Choosing moments to bound the energy of a six-site cluster with six bonds in the attractive Hubbard model

The six sites have one orbital each, and the six bonds are 1–2–3–4, 1–6, 2–4 and 2–5. The Hamiltonian is H = −t Σ hᵢⱼ + U Σ nᵢ↑nᵢ↓, where hᵢⱼ = Σσ (c†ᵢσ cⱼσ + h.c.) hops along a bond. Here t = −1 and U = −4, so energies are in units of |t|.

E₀ is the lowest energy of this finite lattice model with six electrons. Which of nine families of constraints raise a lower bound on it most?

Bounds are rounded outwards (lower ones down, upper ones up). Unless stated otherwise, gaps and percentages come from the printed numbers.

The one-electron levels are −1.920, −1, −0.751, 0.291, 1 and 2.380, so six free electrons close a shell below a gap of 1.042, at a total of −7.34. With the interaction, the best determinant found gives E₀ ≤ −14.65580, and a Lanczos vector of spin 0 over 400 determinants gives E₀ ≤ −15.51383. Their difference, 0.85803, serves as the correlation energy.

A ground state makes the matrix ⟨A†B⟩ positive semidefinite for A, B in any list of operators, and has ⟨A†(Σnᵢ − 6)⟩ = 0, so the least ⟨H⟩ under these conditions is a lower bound. The first list has 1, cᵢσ, nᵢ, nᵢ↑nᵢ↓, cᵢ↑cᵢ↓, the spins Sᵢ and their adjoints. Averaging over spin rotations and the symmetry (3↔4) leaves 86 unknown moments, and the bound is −19.34250, which up to rounding is the free value plus U for three pairs. No state has the optimal moments found. They make site 1 empty, single and double with probabilities p₀ = 0.508, p₁ = 0.000 and p₂ = 0.492, for which Cauchy–Schwarz limits √(⟨h₁₂⟩² + ⟨h₁₆⟩²) to √(8p₁)(√p₀ + √p₂) = 0.00, yet they have √(0.735² + 1.850²) = 1.99.

At site 2 the equations of motion are
  [c₂↑, H] = c₁↑ + c₃↑ + c₄↑ + c₅↑ − 4n₂↓c₂↑,
  [n₂↓c₂↑, H] = −4n₂↓c₂↑ + (n₂↓c₁↑ − S⁻₂c₁↓ + c†₁↓c₂↑c₂↓) + (n₂↓c₃↑ − S⁻₂c₃↓ + c†₃↓c₂↑c₂↓) + (n₂↓c₄↑ − S⁻₂c₄↓ + c†₄↓c₂↑c₂↓) + (n₂↓c₅↑ − S⁻₂c₅↓ + c†₅↓c₂↑c₂↓).
They suggest some of these nine candidates, each taken together with adjoints, spin-rotated images and i ↔ j:
- Hubbard operators: nᵢ↓cᵢ↑ on the 6 sites
- bond hops: c†ᵢσ cⱼσ′ on the 6 bonds
- spin-dressed electrons: Sᶻᵢcⱼ↑ + S⁻ᵢcⱼ↓ on the 6 bonds
- pair-dressed holes: c†ⱼ↓cᵢ↑cᵢ↓ on the 6 bonds
- electron triples: cᵢ↑cᵢ↓cⱼ↑ on the 6 bonds
- assisted hops: Σσ (nᵢ,−σ − ½)c†ᵢσ cⱼσ on the 6 bonds
- distant pairs: cᵢσ cₖσ′ on the 6 pairs i, k two bonds apart
- two-site density matrices: ρ ⪰ 0 on the 6 bonds
- three-site density matrices: ρ ⪰ 0 on the 7 connected triples

Each round tries every candidate left. The table gives the share of the remaining gap that it closes, and the best is kept. A row ends when its family is kept. We stop after six rounds. Figures for sets whose bounds aren't printed use unrounded values.

candidate | round 1 | round 2 | round 3 | round 4 | round 5 | round 6
Hubbard operators | 91% | 59% | 19% | 15%
bond hops | 90% | 80%
spin-dressed electrons | 70% | 12% | 0% | 0% | 4% | 45%
pair-dressed holes | 0% | 43% | 21% | 7% | 12%
electron triples | 0% | 8% | 8% | 3% | 0.1% | 1%
assisted hops | 75% | 51% | 35%
distant pairs | 0% | 0% | 0% | 0% | 0% | 0%
two-site density matrices | 62% | 0% | 0% | 0% | 0% | 0%
three-site density matrices | 92%

round | added | moments | largest block | seconds for the kept set | E₀ ≥ | gap/correlation energy
1 | three-site density matrices | 426 | 10 | 0.3 | −15.82641 | 36%
2 | bond hops | 461 | 19 | 0.3 | −15.57615 | 7.3%
3 | assisted hops | 539 | 37 | 0.4 | −15.55463 | 4.8%
4 | Hubbard operators | 545 | 37 | 0.4 | −15.54838 | 4.0%
5 | pair-dressed holes | 581 | 37 | 0.5 | −15.54418 | 3.5%
6 | spin-dressed electrons | 645 | 37 | 0.6 | −15.53051 | 1.9%

The pair-dressed holes work together with the three-site density matrices: they raise the bound by under 0.001 in round 1, but by 0.136 in round 2. Once the three-site density matrices are in, the gain from Hubbard operators falls from 3.474 to 0.184. Leaving one family out of the final set multiplies its gap by 3.0 (three-site density matrices), 1.24 (bond hops), 1.12 (assisted hops), 1.91 (Hubbard operators), 1.98 (pair-dressed holes) and 1.82 (spin-dressed electrons).

Here are some uncertified moments of the optima found, beside the symmetry-averaged trial state's.

moment | round 1 | round 2 | round 6 | trial state
⟨n₁⟩ | 0.877 | 0.870 | 0.869 | 0.856
⟨n₂⟩ | 1.242 | 1.287 | 1.282 | 1.299
⟨n₃⟩ | 1.198 | 1.175 | 1.190 | 1.192
⟨n₅⟩ | 0.445 | 0.351 | 0.310 | 0.274
⟨n₆⟩ | 1.041 | 1.142 | 1.158 | 1.187
⟨n₁↑n₁↓⟩ | 0.319 | 0.339 | 0.340 | 0.334
⟨n₂↑n₂↓⟩ | 0.495 | 0.503 | 0.503 | 0.511
⟨n₃↑n₃↓⟩ | 0.489 | 0.479 | 0.487 | 0.486
⟨n₅↑n₅↓⟩ | 0.156 | 0.118 | 0.102 | 0.084
⟨n₆↑n₆↓⟩ | 0.440 | 0.496 | 0.505 | 0.518
⟨h₁₂⟩ | −0.981 | −0.683 | −0.613 | −0.578
⟨h₁₆⟩ | −1.235 | −1.303 | −1.329 | −1.350
⟨h₂₃⟩ | −0.893 | −0.878 | −0.859 | −0.863
⟨h₂₅⟩ | −1.046 | −0.959 | −0.923 | −0.918
⟨h₃₄⟩ | −1.227 | −1.216 | −1.252 | −1.264
⟨S₁·S₂⟩ | −0.083 | −0.035 | −0.031 | −0.029
⟨S₁·S₆⟩ | −0.091 | −0.096 | −0.100 | −0.102
⟨S₂·S₃⟩ | −0.061 | −0.057 | −0.056 | −0.057
⟨S₂·S₅⟩ | −0.078 | −0.063 | −0.060 | −0.059

The mean occupations per one-electron orbital, each rounded on its own, are:

level | round 1 | round 2 | round 6 | trial state
−1.920 | 1.966 | 1.890 | 1.846 | 1.839
−1.000 | 1.811 | 1.783 | 1.816 | 1.824
−0.751 | 1.575 | 1.598 | 1.623 | 1.638
0.291 | 0.243 | 0.314 | 0.258 | 0.240
1.000 | 0.391 | 0.277 | 0.303 | 0.298
2.380 | 0.013 | 0.137 | 0.154 | 0.161

With the multipliers checked in interval arithmetic, the families kept give −15.53051 ≤ E₀ ≤ −15.51383. For other values of U, here is the bracket with the first list and Hubbard operators, and the share of it that one more family closes.

U | −8 | −2 | 1 | 2 | 4 | 8 | 16
E₀ ≤ | −26.014 | −11.002 | −5.921 | −4.785 | −3.245 | −1.839 | −0.954
E₀ ≥ | −26.510 | −11.154 | −5.982 | −5.027 | −3.812 | −2.499 | −1.418
bond hops | 20% | 20% | 27% | 47% | 44% | 37% | 33%
spin-dressed electrons | 25% | 53% | 76% | 79% | 78% | 79% | 83%
pair-dressed holes | 42% | 42% | 28% | 25% | 19% | 13% | 7%
electron triples | 0% | 0% | 0% | 0% | 0% | 0% | 0%
assisted hops | 24% | 4% | 0% | 10% | 22% | 30% | 36%
distant pairs | 0% | 0% | 0% | 0% | 0% | 0% | 0%
two-site density matrices | 14% | 10% | 1% | 17% | 17% | 17% | 18%
three-site density matrices | 70% | 60% | 70% | 83% | 92% | 98% | 99%